A Landau-level droplet of eight spin-polarized fermions at L = 41 with Gaussian repulsion: bounds from smaller clusters

Eight spin-polarized fermions in the plane are restricted to one Landau level, with orbitals of angular momentum 0, 1, 2, … and total angular momentum L = 41, which leaves 89 states. A pair of relative angular momentum m (odd) has the energy V_m = (3/4)^m, as for a Gaussian potential in the lowest level. Bound the least interaction energy E.

Bounds are rounded outwards (lower ones down, upper ones up), the certificate's constant down, and the first term of each S(x) up. Gaps come from the printed numbers.

The energy is Σ V_m n_m, where n_m ≥ 0 is the mean number of pairs with that m, so conditions on the n_m bound it from below. The m of the 28 pairs sum to 8/2 times the part of L that isn't in the centre of mass, so Σ m n_m ≤ 8·41/2 = 164, a mean m ≤ 41/7. The optimum, on the convex hull of V_m, is n₅ = 16 and n₇ = 12, with V₅ = 243/1024 and V₇ ≈ 0.1335, so E ≥ 16·(243/1024) + 12·0.1335 → 5.39.

The guiding-centre structure factor at wave number √x is a mean square. Averaged over directions, that says S(x) = 4 exp(x/2) + Σ n_m L_m(x) ≥ 0, with Laguerre's L_m. With the first term rounded up, that optimum has S(0.6) ≈ 5.4 + 16·(−0.534) + 12·(−0.504) ≈ −9.2. Imposing it at 19 points up to x = 5 gives 8.32, at n₁ ≈ 3.67, n₃ ≈ 11.22, n₉ ≈ 8.79 and n₁₁ ≈ 4.33 (rounded afterwards). The rounded certificate is V_m ≥ 0.635 − 0.0464 m + 0.202 L_m(0.5) + 0.151 L_m(0.6) for m = 1, 3, …, 41, so E ≥ 28·0.635 − 0.0464·164 − 0.202·5.14 − 0.151·5.4 ≥ 8.31. The unrounded certificate, which isn't printed, proves the stronger 8.32.

Clusters give another bound. Let e_k(M) be the least energy of k particles with angular momentum M. Any k of the eight have the same energy per pair as the whole, and a mean internal M ≤ 41(k − 1)/7, so the lower convex hull of e_k over all M ≤ 41 bounds that energy. Only M near the mean are listed, but the hull also takes in the others, bounded by diagonalization or by the hull for k − 1.
k = 3, mean M ≤ 82/7: for M = 7 to 16, e₃ ≥ 1.3463, 1.178, 0.9, 0.9, 0.8222, 0.6023, 0.6023, 0.578, 0.4027, 0.4027. The hull rests on M = 9 and 12, so E ≥ (28/3)·[(2/21)·0.9 + (19/21)·0.6023] ≥ 5.88.
k = 4, mean M ≤ 123/7: for M = 13 to 22, e₄ ≥ 2.1856, 1.9264, 1.9264, 1.7992, 1.6661, 1.4251, 1.4251, 1.3632, 1.2628, 1.0632. The hull rests on M = 14 and 18, so E ≥ (28/6)·[(3/28)·1.9264 + (25/28)·1.4251] ≥ 6.90.
k = 5, mean M ≤ 164/7: for M = 19 to 28, e₅ ≥ 3.4762, 3.218, 3.218, 3, 2.86, 2.759, 2.5323, 2.5033, 2.4169, 2.3006. The hull rests on M = 20 and 25, so E ≥ (28/10)·[(11/35)·3.218 + (24/35)·2.5323] ≥ 7.69.
k = 6, mean M ≤ 205/7: for M = 25 to 34, e₆ ≥ 5.1067, 4.9861, 4.7162, 4.7162, 4.5193, 4.2875, 4.1547, 4.083, 3.8578, 3.8452. The hull rests on M = 27 and 33, so E ≥ (28/15)·[(13/21)·4.7162 + (8/21)·3.8578] ≥ 8.19.
k = 7, mean M ≤ 246/7: for M = 31 to 40, e₇ ≥ 7.2567, 7.0215, 6.7707, 6.6666, 6.3866, 6.3295, 6.2179, 5.9931, 5.7606, 5.6439. The hull rests on M = 35 and 39, so E ≥ (28/21)·[(27/28)·6.3866 + (1/28)·5.7606] ≥ 8.48.

From above, the best single configuration, in the orbitals 1, 2, 3, 5, 6, 7, 8, 9, has n₁, n₃, …, n₁₅ ≈ 6.90, 4.89, 4.35, 4.03, 2.91, 2.01, 1.57, 0.96 and, from all its unrounded n_m, E ≤ 9.17. Diagonalization gives 5.87, 5.74, 4.94, 3.69, 2.73, 1.95, 1.58, 1.00 and E ≤ 8.83.
bound | largest matrix | E ≥ | gap/8.83 | time
pairs | 1 | 5.39 | 39% | –
pairs and S(x) | 1 | 8.32 | 5.8% | 10 ms
k = 3 | 21 | 5.88 | 33% | 9 ms
k = 4 | 94 | 6.90 | 22% | 20 ms
k = 5 | 540 | 7.69 | 13% | 0.3 s
k = 6 | 709 | 8.19 | 7.2% | 0.5 s
k = 7 | 364 | 8.48 | 4.0% | 0.1 s

For L = 38 to 43, the best of these methods, rerun at each L, put E in [9.13, 9.59], [8.91, 9.31], [8.69, 9.04], [8.48, 8.83], [8.30, 8.58], [8.12, 8.49].